Free energy of the three-species Widom–Rowlinson gas on the maple-leaf lattice

The infinite maple-leaf lattice has sites A to F in each cell (x,y). The bonds are A–B, A–C, A–D, A–E(0,−1), A–F(0,−1), B–C, B–D(−1,0), B–E(−1,0), B–F(0,−1), C–D, C–E(−1,0), C–F, D–E, D–F, E–F and their translates, where a bare letter means cell 0. Each site is empty (0, with n = 0) or holds a particle a, b or c (n = 1). cᵢⱼ is 1 for two particles of different species and otherwise 0. The Boltzmann weight has a factor (1 − cᵢⱼ) for each bond and (2/3)^nᵢ for each site. Z sums these weights on a box of N sites with free boundaries. Bound p = lim (ln Z)/N, which is −βf per site.

Bounds are rounded outwards (lower ones down, upper ones up). Gaps and percentages come from the printed numbers.

Give the states 0, a, b, c independent probabilities (3/5, 2/5, 0, 0) on every site, which breaks no exclusion. By Gibbs–Bogoliubov, p is at least any state's entropy plus its mean log weight, here 0.6730 + (2/5) ln(2/3), so p ≥ 0.5108.

Order the sites by y, then x, then letter, and write the weight as a product of one factor W per site, which depends on that site and on a few earlier ones, its shield. Summing over the last site turns its W into a number R(shield), and so on backwards, so each site multiplies Z by between min R and max R. Moving a positive factor from some sites in one W to their translates in another leaves p unchanged, and can make R more even. Each site is numbered 0, and its shield 1, 2, … is the first k of its list, but always includes those before the semicolon, with which it interacts.
A: F(0,−1), E(0,−1); E(−1,0), D(−1,0), F(1,−1), E(1,−1), F(2,−1)
B: A, E(−1,0), D(−1,0), F(0,−1); F(1,−1), E(1,−1), F(−1,0)
C: B, A, E(−1,0); F(1,−1), E(1,−1), F(−1,0), F(2,−1)
D: C, A; F(1,−1), E(1,−1), F(2,−1), F(−1,0), E(−1,0)
E: D; F(1,−1), C, E(1,−1), F(2,−1), F(−1,0), E(−1,0)
F: E, D, C; F(−1,0), E(−1,0), F(2,−1), F(−2,0)
Shield states are listed up to permuting the species. States that break an exclusion within the shield cannot occur, and are left out.

With nothing moved, only the sites that interact with site 0 matter.
A: With the exclusion already obeyed on 1–2, W = (1 − c₀₁)(1 − c₀₂) · (2/3)^n₀, so R(00) = 1 + 3×2/3 = 3, R(0a) = R(a0) = R(aa) = 1 + 2/3 = 5/3.
B: With the exclusion already obeyed on 2–3 and 1–4, W = (1 − c₀₁)(1 − c₀₂)(1 − c₀₃)(1 − c₀₄) · (2/3)^n₀, so R(0000) = 1 + 3×2/3 = 3, R(00ab) = R(0a0b) = R(0aab) = R(a0b0) = R(a0ba) = R(ab00) = R(ab0a) = R(abb0) = R(abba) = 1, and otherwise R = 5/3.
C: With the exclusion already obeyed on 1–2 and 1–3, W = (1 − c₀₁)(1 − c₀₂)(1 − c₀₃) · (2/3)^n₀, so R(000) = 1 + 3×2/3 = 3, R(0ab) = 1, and otherwise R = 5/3.
D: With the exclusion already obeyed on 1–2, W = (1 − c₀₁)(1 − c₀₂) · (2/3)^n₀, so R(00) = 1 + 3×2/3 = 3, R(0a) = R(a0) = R(aa) = 1 + 2/3 = 5/3.
E: W = (1 − c₀₁) · (2/3)^n₀, so R(0) = 1 + 3×2/3 = 3, R(a) = 1 + 2/3 = 5/3.
F: With the exclusion already obeyed on 1–2 and 2–3, W = (1 − c₀₁)(1 − c₀₂)(1 − c₀₃) · (2/3)^n₀, so R(000) = 1 + 3×2/3 = 3, R(a0b) = 1, and otherwise R = 5/3.
Hence 5/3 × 1 × 1 × 5/3 × 5/3 × 1 ≤ e^(6p) ≤ 3 × 3 × 3 × 3 × 3 × 3, and 0.255 ≤ p ≤ 1.099.

At k = 1, move factors from 2 of A to 0 of E; 1 of B to 0 of A; 4 of B to 0 of F; 3 of C to 0 of E; 2 of D to 0 of A; 1 of D to 0 of C; 1 of E to 0 of D; 3 of F to 0 of C; 1,4 of B to 0,1 of A and 1,2 of D to 0,2 of C.
A: With the exclusion already obeyed on 1–2, W = (1 − c₀₁)(1 − c₀₂) · (2/3)^n₀ · (7/6)^n₂ · (4/7)^n₀ · (5/8)^n₀ · (13/7)^(n₀n₁), so R(00) = 1 + 3×5/21 = 12/7, R(0a) = 7/6 + 5/18 = 13/9, R(a0) = 1 + 65/147 = 212/147, R(aa) = 7/6 + 65/126 = 106/63.
B: With the exclusion already obeyed on 2–3 and 1–4, W = (1 − c₀₁)(1 − c₀₂)(1 − c₀₃)(1 − c₀₄) · (2/3)^n₀ · (7/4)^(n₁ + n₄) · (7/13)^(n₁n₄), so R(0000) = 1 + 3×2/3 = 3, R(00a0) = R(0a00) = R(0aa0) = 1 + 2/3 = 5/3, R(00ab) = R(0a0b) = R(0aab) = R(a0b0) = R(ab00) = R(abb0) = 7/4, R(a00a) = R(a0aa) = R(aa0a) = R(aaaa) = 343/208 + 343/312 = 1715/624, R(a0ba) = R(ab0a) = R(abba) = 343/208, and otherwise R = 35/12.
C: With the exclusion already obeyed on 1–2 and 1–3, W = (1 − c₀₁)(1 − c₀₂)(1 − c₀₃) · (2/3)^(2n₀) · (5/4)^n₃ · (5/8)^(n₀ − n₀n₂), so R(000) = 1 + 3×5/18 = 11/6, R(00a) = R(a0a) = 5/4 + 25/72 = 115/72, R(0a0) = R(aa0) = 1 + 4/9 = 13/9, R(0aa) = R(aaa) = 5/4 + 5/9 = 65/36, R(0ab) = 5/4, R(a00) = 1 + 5/18 = 23/18.
D: With the exclusion already obeyed on 1–2, W = (1 − c₀₁)(1 − c₀₂) · (2/3)^n₀ · (8/5)^(−n₀ + n₁ − n₁n₂ + n₂), so R(00) = 1 + 3×5/12 = 9/4, R(0a) = R(a0) = R(aa) = 8/5 + 2/3 = 34/15.
E: W = (1 − c₀₁) · (2/3)^n₀ · (6/7)^n₀ · (4/5)^n₀ · (8/5)^n₁, so R(0) = 1 + 3×16/35 = 83/35, R(a) = 8/5 + 128/175 = 408/175.
F: With the exclusion already obeyed on 1–2 and 2–3, W = (1 − c₀₁)(1 − c₀₂)(1 − c₀₃) · (2/3)^(n₀ − n₃) · (4/7)^n₀, so R(000) = 1 + 3×8/21 = 15/7, R(0a0) = R(a00) = R(aa0) = 1 + 8/21 = 29/21, R(a0b) = 3/2, and otherwise R = 29/14.
Hence 212/147 × 343/208 × 5/4 × 9/4 × 408/175 × 29/21 ≤ e^(6p) ≤ 12/7 × 3 × 11/6 × 34/15 × 83/35 × 15/7, and 0.511 ≤ p ≤ 0.782.

Next, arbitrary moved factors are optimized for each side separately, the lower one by a local search. The upper bound is then the Markov entropy decomposition, which replaces the entropy per site by that of a site given its shield. Gaps are relative to Δ ≈ 0.644, the midpoint of the best bounds.
k | shield states | p ≥ | p ≤ | gap/Δ | time
1 | 53 | 0.621 | 0.712 | 14% | 0.3 s
2 | 56 | 0.625 | 0.711 | 13% | 0.3 s
3 | 76 | 0.632 | 0.667 | 5.4% | 0.3 s
4 | 154 | 0.6400 | 0.6495 | 1.5% | 0.4 s
5 | 446 | 0.6429 | 0.6459 | 0.47% | 2 s
6 | 1,326 | 0.6433 | 0.6449 | 0.25% | 23 s
7 | 3,494 | 0.64358 | 0.64448 | 0.14% | 15 s

The Bethe approximation, 0.6343, lies 1.4% of Δ below the best lower bound. At k = 5, the upper bound is 1.099 with nothing moved, 0.8142 with one-site factors, 0.6685 with pairs, 0.6476 with triples and 0.6459 with four-site factors, as with all factors.

The local distribution that attains the k = 7 upper bound has, uncertified, ⟨nᵢ⟩ = 0.341, against 0.400 in the product state. With the weight (2/3)^(nᵢ) changed to w^(nᵢ), w = 20/33 gives p ≤ 0.61265 and w = 11/15 gives p ≤ 0.67758. As p is convex in ln w, with slope ⟨nᵢ⟩, chords to p ≥ 0.64358 prove 0.324 ≤ ⟨nᵢ⟩ ≤ 0.357, averaged over sites. For the entropy s = p − ⟨nᵢ⟩ ln(2/3) that means 0.774 ≤ s ≤ 0.790, out of ln 4 = 1.386.